Moments of a positive wave function for a hindered plane rotor

(a) A plane rotor has H = −d²/dθ² + V with V = −2 cos θ, on 2π-periodic functions and in units of its rotational constant. E₀ is its lowest energy. Enclose E₀ by the method of Handy and Bessis, with no trial state.
(b) As in (a), with V = −2 cos θ − (1/2) cos 2θ.

Bounds are rounded outwards (lower ones down, upper ones up). Gaps and percentages come from the rounded numbers as printed.

(a) The ground state has no node, so work among states even in θ. With c = cos θ ∈ [−1, 1], V = −2c.

The lowest eigenfunction ψ is positive, so μₙ = (cⁿ, ψ) are moments of a positive measure; set μ₀ = 1. Moving H onto the test function gives Eμₙ = (Hcⁿ, ψ), which fixes each next moment.

Eμ₀ = −2μ₁ gives μ₁ = −E/2. As 1 − c ≥ 0, μ₀ − μ₁ ≥ 0, that is E ≥ −2. As c + 1 ≥ 0, μ₀ + μ₁ ≥ 0, that is E ≤ 2.

Eμ₁ = μ₁ − 2μ₂ gives μ₂ = (E² − E)/4. As (c + 1)(1 − c) ≥ 0, μ₀ − μ₂ ≥ 0, that is −E² + E + 4 ≥ 0. Its real zeros are near −1.5616 and 2.56. It is negative on [−2, −1.57], so E₀ > −1.57. By Cauchy–Schwarz, μ₀μ₂ − μ₁² ≥ 0, that is E ≤ 0.

Eμ₂ = −2μ₀ + 4μ₂ − 2μ₃ gives μ₃ = (−E³ + 5E² − 4E − 8)/8. By Cauchy–Schwarz with weight 1 − c, (μ₀ − μ₁)(μ₂ − μ₃) − (μ₁ − μ₂)² ≥ 0, that is −3E³ − 5E² + 12E + 16 ≥ 0. Its real zeros are near −2.41, −1.16302 and 1.90. It is negative on [−1.57, −1.164], so E₀ > −1.164. By Cauchy–Schwarz with weight 1 + c, (μ₀ + μ₁)(μ₂ + μ₃) − (μ₁ + μ₂)² ≥ 0, that is −3E³ + 11E² − 4E − 16 ≥ 0. Its real zero is near −0.9409. It is negative on [−0.94, 0], so E₀ < −0.94.

Eμ₃ = −6μ₁ + 9μ₃ − 2μ₄ gives μ₄ = (E⁴ − 14E³ + 49E² − 4E − 72)/16. By Cauchy–Schwarz with weight 1 − c², (μ₀ − μ₂)(μ₂ − μ₄) − (μ₁ − μ₃)² ≥ 0, that is −5E⁵ + 30E⁴ − 5E³ − 172E² + 72E + 224 ≥ 0. Its real zeros are near −1.87, −1.08033, 1.72, 3.22 and 4.00. It is negative on [−1.164, −1.081], so E₀ > −1.081. By Cauchy–Schwarz with weight c², μ₂μ₄ − μ₃² ≥ 0, that is −5E⁵ + 30E⁴ − 29E³ − 4E² + 8E − 64 ≥ 0. Its real zeros are near −1.05157, 1.87 and 4.73. It is negative on [−1.051, −0.94], so E₀ < −1.051.

Eμ₄ = −12μ₂ + 16μ₄ − 2μ₅ gives μ₅ = (−E⁵ + 30E⁴ − 273E³ + 740E² + 56E − 1152)/32. As (c + 1)²(1 − c)³ ≥ 0, μ₀ − μ₁ − 2μ₂ + 2μ₃ + μ₄ − μ₅ ≥ 0, that is E⁵ − 28E⁴ + 237E³ − 618E² − 64E + 976 ≥ 0. Its real zeros are near −1.073821, 1.74, 4.27, 8.23 and 14.8. It is negative on [−1.081, −1.0739], so E₀ > −1.0739. As (c + 1)³(1 − c)² ≥ 0, μ₀ + μ₁ − 2μ₂ − 2μ₃ + μ₄ + μ₅ ≥ 0, that is −E⁵ + 32E⁴ − 293E³ + 782E² + 80E − 1200 ≥ 0. Its real zeros are near −1.065645, 1.69, 4.06, 8.95 and 18.4. It is negative on [−1.0656, −1.051], so E₀ < −1.0656.

Eμ₅ = −20μ₃ + 25μ₅ − 2μ₆ gives μ₆ = (E⁶ − 55E⁵ + 1023E⁴ − 7485E³ + 18044E² + 2872E − 28160)/64. As (c + 1)³(1 − c)³ ≥ 0, μ₀ − 3μ₂ + 3μ₄ − μ₆ ≥ 0, that is −E⁶ + 55E⁵ − 1011E⁴ + 7317E³ − 17504E² − 2872E + 27360 ≥ 0. Its real zeros are near −1.070388, 1.71, 4.17, 9.02, 15.4 and 25.7. It is negative on [−1.0739, −1.0704], so E₀ > −1.0704. As (c + 1)²(1 − c)⁴ ≥ 0, μ₀ − 2μ₁ − μ₂ + 4μ₃ − μ₄ − 2μ₅ + μ₆ ≥ 0, that is E⁶ − 51E⁵ + 899E⁴ − 6369E³ + 15032E² + 2616E − 23456 ≥ 0. Its real zeros are near −1.069844, 1.70, 4.15, 9.24, 16.0 and 21.0. It is negative on [−1.0698, −1.0656], so E₀ < −1.0698.

So −1.07040 ≤ E₀ ≤ −1.06980, a gap of 0.065% of the zero-point energy (0.930). Numerically (uncertified) E₀ ≈ −1.070130. On the same scale the lower bounds −2.00000, −1.57000, −1.16400, −1.08100, −1.07390 and −1.07040 miss it by 100%, 54%, 10%, 1.2%, 0.41% and 0.029%, and the upper bounds 2.00000, 0.00000, −0.94000, −1.05100, −1.06560 and −1.06980 by 330%, 115%, 14%, 2.1%, 0.49% and 0.035%.

(b) With c = cos θ ∈ [−1, 1], V = −c² − 2c + 1/2.

The lowest eigenfunction ψ is positive, so μₙ = (cⁿ e^c, ψ) are moments of a positive measure; set μ₀ = 1. Moving H onto the test function gives Eμₙ = (H(cⁿ e^c), ψ), which fixes each next moment.

Eμ₀ = −μ₀/2 − μ₁ gives μ₁ = (−2E − 1)/2. As 1 − c ≥ 0, μ₀ − μ₁ ≥ 0, that is E ≥ −1.5. As c + 1 ≥ 0, μ₀ + μ₁ ≥ 0, that is E ≤ 0.5.

Eμ₁ = −2μ₀ + μ₁/2 + μ₂ gives μ₂ = (9 − 4E²)/4. By Cauchy–Schwarz, μ₀μ₂ − μ₁² ≥ 0, that is −2E² − E + 2 ≥ 0. Its real zeros are near −1.28078 and 0.781. It is negative on [−1.5, −1.281], so E₀ > −1.281. As (c + 1)(1 − c) ≥ 0, μ₀ − μ₂ ≥ 0, that is 4E² − 5 ≥ 0. Its real zeros are near −1.1180 and 1.12. It is negative on [−1.11, 0.5], so E₀ < −1.11.

Eμ₂ = −2μ₀ − 4μ₁ + 7μ₂/2 + 3μ₃ gives μ₃ = (−8E³ + 28E² − 14E − 63)/24. By Cauchy–Schwarz with weight 1 − c, (μ₀ − μ₁)(μ₂ − μ₃) − (μ₁ − μ₂)² ≥ 0, that is −8E⁴ + 4E³ + 22E² + 3E − 3 ≥ 0. Its real zeros are near −1.259408, −0.500, 0.305 and 1.95. It is negative on [−1.281, −1.2595], so E₀ > −1.2595. By Cauchy–Schwarz with weight 1 + c, (μ₀ + μ₁)(μ₂ + μ₃) − (μ₁ + μ₂)² ≥ 0, that is −8E⁴ − 28E³ + 38E² + 43E − 39 ≥ 0. Its real zeros are near −4.26, −1.23512, 0.743 and 1.25. It is negative on [−1.235, −1.11], so E₀ < −1.235.

Eμ₃ = −6μ₁ − 6μ₂ + 17μ₃/2 + 5μ₄ gives μ₄ = (−16E⁴ + 192E³ − 792E² − 176E + 1575)/240. By Cauchy–Schwarz with weight c², μ₂μ₄ − μ₃² ≥ 0, that is −32E⁶ − 16E⁵ + 1008E⁴ + 1544E³ − 5906E² − 3393E + 5670 ≥ 0. Its real zeros are near −1.254954, 0.847, 1.92 and 5.57. It is negative on [−1.2595, −1.255], so E₀ > −1.255. By Cauchy–Schwarz with weight 1 − c², (μ₀ − μ₂)(μ₂ − μ₄) − (μ₁ − μ₃)² ≥ 0, that is −32E⁶ − 16E⁵ + 816E⁴ − 472E³ − 1730E² + 615E + 630 ≥ 0. Its real zeros are near −5.38, −1.250324, −0.500, 0.863, 1.64 and 4.13. It is negative on [−1.2503, −1.235], so E₀ < −1.2503.

Eμ₄ = −12μ₂ − 8μ₃ + 31μ₄/2 + 7μ₅ gives μ₅ = (−32E⁵ + 880E⁴ − 8816E³ + 22920E² + 6366E − 45945)/3360. As (c + 1)(1 − c)⁴ ≥ 0, μ₀ − 3μ₁ + 2μ₂ + 2μ₃ − 3μ₄ + μ₅ ≥ 0, that is −32E⁵ + 1552E⁴ − 19120E³ + 57304E² + 19918E − 106215 ≥ 0. Its real zeros are near −1.251526, 1.55, 4.32, 12.7 and 31.2. It is negative on [−1.2515, −1.2503], so E₀ < −1.2515.

Eμ₅ = −20μ₃ − 10μ₄ + 49μ₅/2 + 9μ₆ gives μ₆ = (−64E⁶ + 3328E⁵ − 65232E⁴ + 486784E³ − 1175308E² − 531504E + 2339505)/60480. As (c + 1)²(1 − c)⁴ ≥ 0, μ₀ − 2μ₁ − μ₂ + 4μ₃ − μ₄ − 2μ₅ + μ₆ ≥ 0, that is −64E⁶ + 4480E⁵ − 92880E⁴ + 675136E³ − 1458124E² − 736488E + 2946465 ≥ 0. Its real zeros are near −1.254284, 1.76, 3.71, 7.80, 18.1 and 39.9. It is negative on [−1.255, −1.2543], so E₀ > −1.2543. As (c + 1)(1 − c)⁵ ≥ 0, μ₀ − 4μ₁ + 5μ₂ − 5μ₄ + 4μ₅ − μ₆ ≥ 0, that is 64E⁶ − 5632E⁵ + 148752E⁴ − 1363456E³ + 3521068E² + 1453536E − 6770205 ≥ 0. Its real zeros are near −1.252791, 1.62, 4.14, 10.8, 23.8 and 48.9. It is negative on [−1.2527, −1.2515], so E₀ < −1.2527.

So −1.25430 ≤ E₀ ≤ −1.25270, a gap of 0.13% of the zero-point energy (1.25). Numerically (uncertified) E₀ ≈ −1.253360. On the same scale the lower bounds −1.50000, −1.28100, −1.25950, −1.25500 and −1.25430 miss it by 20%, 2.2%, 0.49%, 0.13% and 0.075%, and the upper bounds 0.50000, −1.11000, −1.23500, −1.25030, −1.25150 and −1.25270 by 140%, 11%, 1.5%, 0.24%, 0.15% and 0.053%.